Glauber dynamics of the hard-core gas on the square lattice

Every site of the square lattice (each site has 4 neighbours) has a particle (●) or none (○). A configuration's weight has a factor 0 per bond with both ends occupied and 2/3 per particle. At rate 1 each site is redrawn given the rest. Bound the generator's least nonzero decay rate Δ, for all large periodic systems whose sides are multiples of 6 cells.

All bounds and ranges are rounded outwards (lower limits down, upper ones up). The percentage width comes from the printed bounds.

Dobrushin's bound. A one-site difference between two coupled copies heals at rate 1. It spreads to a neighbour no faster than its influence, the total variation by which it changes that neighbour's law. So Δ ≥ 1 − Σ influence. Throughout, outside neighbours are treated as independent, even if shared or adjacent, which only adds cases. A site's law, as one neighbour (the partner) changes, with one row for each value of its odds:
other neighbours | odds ●:○ without the partner | P(●) if the partner is ●, ○ | influence
●●● | 0:1 | 0, 0 | 0
○○○ | 2:3 | 0, 2/5 | 2/5
Here 1 − (4·2/5) is −3/5, so it fails.

Pairs. Minus the generator is a sum H of projectors hₓ = 1 − (conditional average over site x), which commute unless adjacent, so H² ≥ H + Σ{h,h′} over bonds. Also {h,h′} ≥ −c(h + h′), with c the two sites' maximal correlation given the rest. The largest distinct values:
their odds without each other | joint weights | c²
2:3, 2:3 | [[0,2], [2,3]] | 4²/(2·5·2·5) = 4/25
So the largest c equals the largest influence, and this gains nothing on Dobrushin.

Clusters. A semidefinite program shares the products in H² among the bonds and the connected sets of k sites, so that each set's Σb{h,h′} + Σah is ≥ 0 for every boundary. Then Δ ≥ 1 − Σa, summed over the sets that contain a site.
k | shapes | boundary cases | Δ ≥ (each a constant) | Δ ≥ (each a depends on the neighbours) | unknowns in the latter | seconds
2 | 1 | 2 | fails (≈ −0.60) | fails (≈ −0.60) | 1 | 0.02
3 | 1 | 7 | fails (≈ −0.28) | fails (≈ −0.28) | 5 | 0.02
4 | 3 | 23 | fails (≈ −0.064) | fails (≈ −0.064) | 14 | 0.06
5 | 4 | 72 | 0.0557 | 0.0557 | 36 | 0.2
Without the positive products of non-neighbours, k = 5 gives none.

Upper bound. Δ ≤ ⟨H²⟩/⟨H⟩ for any test function. Take Σεₓuₓ, with u = 1, 0 on ●, ○ and ε alternating in sign. With dₓ = hₓuₓ, the ratio is 1 + 2Σ_bonds Re(ε*ε′)⟨dd′⟩/Σ_sites |ε|²⟨d²⟩. Each average lies between its extremes over all boundary conditions of a surrounding patch:
patch | ⟨d²⟩ | ⟨dd′⟩ | Δ ≤
8 sites (0.01 s) | 0.047 to 0.241 | 0.0075 to 0.0686 | 0.876
10 sites (0.01 s) | 0.047 to 0.221 | 0.0075 to 0.0686 | 0.865
14 sites (0.02 s) | 0.047 to 0.163 | 0.0075 to 0.0487 | 0.816
20 sites (0.6 s) | 0.067 to 0.163 | 0.0083 to 0.0264 | 0.797
Per cell, the last is 1 + (−4·0.0083)/(0.163). So 0.0557 ≤ Δ ≤ 0.797, a width of 93% of the upper bound.